Testing the harmonic approximation for a linear rotor in an axial field

(a) A linear rotor has H = L² + V with V = −cos θ, in units of its rotational constant. E₀ is its lowest energy. Let C be the estimate of E₀ from the harmonic approximation at the minimum of V. Prove or refute the claim E₀ ≥ C.
(b) As in (a), with V = −2 cos θ.
(c) As in (a), with V = −6 cos θ.

Bounds are rounded outwards (lower ones down, upper ones up), and in the proof C is rounded towards E₀. Gaps and percentages come from the rounded numbers as printed.

(a) The ground state has no node, so work among functions of θ alone. Here ∇²ψ = ψ″ + ψ′ cot θ, with weight sin θ. With c = cos θ ∈ [−1, 1], V = −c.

V is least at θ = 0, where V ≈ −1 + (1/2)θ², a 2-dimensional oscillator. So C = −1 + 2√(1/2) = √2 − 1 > 0.4142.

Take ψ = 1 + c/2, so that ψ′ = −(1/2) sin θ. Averaging over the normalized measure, ⟨cⁿ⁺²⟩/⟨cⁿ⟩ = (n + 1)/(n + 3) and odd moments vanish, so ⟨c²⟩ = 1/3. Then
  norm = ⟨c²/4 + c + 1⟩ = 1/12 + 1 = 13/12
  kinetic = ⟨−c²/4 + 1/4⟩ = −1/12 + 1/4 = 1/6
  potential = ⟨−c³/4 − c² − c⟩ = −1/3
and E₀ ≤ (1/6 − 1/3)/(13/12) = −2/13 < −0.1538. That is less than C, so the claim is false.

A valid lower bound. For real W(θ), integrating ‖ψ′ + Wψ‖² by parts gives H = A†A + U, with A = d/dθ + W and U = V + div W − W², where div W = W′ + W cot θ. As A†A ≥ 0, E₀ ≥ inf U, and a number lies under U if the difference can be written with no negative term. With W = a sin θ, U = a²c² + (2a − 1)c − a², and inf U is largest near a = 0.431. For W = (5/12) sin θ,
  div W = 5c/6 and W² = 25/144 − 25c²/144
  U = 25c²/144 − c/6 − 25/144
  U + 31/144 = 25c²/144 − c/6 + 1/24 = (1/6)(c − 1/2)² + c²/144 ≥ 0
so E₀ ≥ −31/144 > −0.2153.

So −0.2153 ≤ E₀ ≤ −0.1538, a gap of 7.3% of the zero-point energy (0.842). Numerically (uncertified) E₀ ≈ −0.15766. On the same scale the lower bound misses it by 6.8%, and the upper by 0.46%. C ≈ 0.41421 lies above the numerical E₀ by 68% of that scale.

(b) With c = cos θ ∈ [−1, 1], V = −2c.

V is least at θ = 0, where V ≈ −2 + θ², a 2-dimensional oscillator. So C = −2 + 2 = 0.

Take ψ = 1 + c, so that ψ′ = −sin θ. Averaging over the normalized measure, ⟨cⁿ⁺²⟩/⟨cⁿ⟩ = (n + 1)/(n + 3) and odd moments vanish, so ⟨c²⟩ = 1/3. Then
  norm = ⟨c² + 2c + 1⟩ = 1/3 + 1 = 4/3
  kinetic = ⟨−c² + 1⟩ = −1/3 + 1 = 2/3
  potential = ⟨−2c³ − 4c² − 2c⟩ = −4/3
and E₀ ≤ (2/3 − 4/3)/(4/3) = −1/2 = −0.5. That is less than C, so the claim is false.

A valid lower bound. With W = (bc + a) sin θ, U = b²c⁴ + 2abc³ + (a² − b² + 3b)c² + (−2ab + 2a − 2)c − a² − b, and inf U is largest near a = 0.843 and b = −0.135. For W = (17/20 − 23c/160) sin θ,
  div W = −69c²/160 + 17c/10 + 23/160 and W² = −529c⁴/25600 + 391c³/1600 − 17967c²/25600 − 391c/1600 + 289/400
  U = 529c⁴/25600 − 391c³/1600 + 6927c²/25600 − 89c/1600 − 463/800
  U + 47/80 = (1 − c)[(225/3584)(c − 28/75)² + c²(28839/179200 − 529c/25600)] ≥ 0
so E₀ ≥ −47/80 > −0.588.

So −0.588 ≤ E₀ ≤ −0.500, a gap of 6.1% of the zero-point energy (1.44). Numerically (uncertified) E₀ ≈ −0.5573. On the same scale the lower bound misses it by 2.1%, and the upper by 4.0%. C = 0 lies above the numerical E₀ by 39% of that scale.

(c) With c = cos θ ∈ [−1, 1], V = −6c.

V is least at θ = 0, where V ≈ −6 + 3θ², a 2-dimensional oscillator. So C = −6 + 2√3 > −2.536.

Take ψ = 1 + 3c/2, so that ψ′ = −(3/2) sin θ. Averaging over the normalized measure, ⟨cⁿ⁺²⟩/⟨cⁿ⟩ = (n + 1)/(n + 3) and odd moments vanish, so ⟨c²⟩ = 1/3. Then
  norm = ⟨9c²/4 + 3c + 1⟩ = 3/4 + 1 = 7/4
  kinetic = ⟨−9c²/4 + 9/4⟩ = −3/4 + 9/4 = 3/2
  potential = ⟨−27c³/2 − 18c² − 6c⟩ = −6
and E₀ ≤ (3/2 − 6)/(7/4) = −18/7 < −2.571. That is less than C, so the claim is false.

A valid lower bound. With W = (bc + a) sin θ, U = b²c⁴ + 2abc³ + (a² − b² + 3b)c² + (−2ab + 2a − 6)c − a² − b, and inf U is largest near a = 1.79 and b = −0.336. For W = (9/5 − 7c/20) sin θ,
  div W = −21c²/20 + 18c/5 + 7/20 and W² = −49c⁴/400 + 63c³/50 − 1247c²/400 − 63c/50 + 81/25
  U = 49c⁴/400 − 63c³/50 + 827c²/400 − 57c/50 − 289/100
  U + 31/10 = (1 − c)[(c − 1/2)²(22387/28800 − 49c/400) + (1369/5760)(c − 19/74)²] ≥ 0
so E₀ ≥ −31/10 = −3.1.

So −3.100 ≤ E₀ ≤ −2.571, a gap of 18% of the zero-point energy (2.94). Numerically (uncertified) E₀ ≈ −3.0602. On the same scale the lower bound misses it by 1.4%, and the upper by 17%. C ≈ −2.5359 lies above the numerical E₀ by 18% of that scale.